42 electrons in a two-dimensional parabolic dot

N = 42 electrons have H = Σ½(pᵢ² + rᵢ²) + ΣV(rᵢⱼ) on ℝ², in oscillator units, with V = 1/r for each of 861 pair distances r. The ratio of the oscillator length to the effective Bohr radius is thus 1. E is the ground-state energy.

Bounds are rounded outwards (lower ones down, upper ones up), and the constants in the Onsager bound in the safe direction. Gaps come from the printed numbers.

Filling shells gives 2 × 1 + 4 × 2 + 6 × 3 + 8 × 4 + 10 × 5 + 12 × 6 = 182 for V = 0, of which 181 is internal. Keeping fractions x of the internal kinetic energy and y of the trap leaves 181√(xy).

Tangent: convexity in r² gives 1/r ≥ 3/(2 × 3.95) − r²/(2 × 3.95³). Over 861 pairs that uses 42 × 1/3.95³ = 0.68149 of the trap, so E ≥ 1 + 181√0.31851 + 1291.5/3.95, at least 430.11.

Pairs: give them 0.1 of the kinetic energy and 0.72 of the trap, as 0.2p²/42 + 0.72r²/84 + 1/r each. Its levels are certified to be at least 0.3978 if even and 0.3981 if odd, and the Young diagram [2²¹] allows the most even pairs, (861 − 399)/2 = 231. So E ≥ 1 + 181√(0.9 × 0.28) + 231 × 0.3978 + 630 × 0.3981 ≥ 434.55. Giving them everything, as Hall and Post do, yields 410.40.

Onsager: centre a countercharge 42 on the centre of mass, ρ = 0, with surface density ∝ √(5.1² − ρ²). In the plane its potential is at least 31.5π(1 − ρ²/52.02)/5.1, and its self-energy is 529.2π/5.1. Spreading each electron on a sphere of radius 5.1/√126 costs at most √126/5.1. As field energy is positive, ΣV + 0.74602 × ½Σρᵢ² ≥ 1 × (488.979 − 92.441) up to rounding, so E ≥ 1 + 181√0.25398 + 396.538, at least 488.75.

From above, take the closed-shell determinant at internal frequency Ω. By relative quanta q, with 1/r in units of √(πΩ/2):
q | pairs | ⟨1/r⟩ | product
0 | 12495/256 | 1 | 48.809
1 | 25011/128 | 1/2 | 97.699
2 | 18081/256 | 1/2 | 35.314
3 | 6363/32 | 3/8 | 74.566
4 | 7455/128 | 3/8 | 21.841
5 | 9009/64 | 5/16 | 43.989
6 | 4557/128 | 5/16 | 11.125
7 | 2331/32 | 35/128 | 19.918
8 | 3843/256 | 35/128 | 4.105
9 | 2835/128 | 63/256 | 5.451
10 | 693/256 | 63/256 | 0.666
The sum is 363.483, so the energy is 1 + 90.5(Ω + 1/Ω) + 455.558√Ω, and Ω = 0.46 gives E ≤ 548.35.

Relative to the shift 548.35 − 182, the gaps are 32% for the tangent, 31% for pairs and 16% for Onsager, so 488.75 ≤ E ≤ 548.35.

For other N:
N | free | tangent point | tangent bound | radius | Onsager | Ω | upper
21 | 65 | 3.25 | 137.80 | 4.2 | 146.63 | 0.51 | 171.96
41 | 176 | 3.95 | 413.64 | 5.1 | 469.03 | 0.46 | 526.97
43 | 189 | 4 | 447.31 | 5.15 | 509.27 | 0.46 | 570.68
84 | 516 | 4.85 | 1343.60 | 6.3 | 1607.84 | 0.42 | 1746.73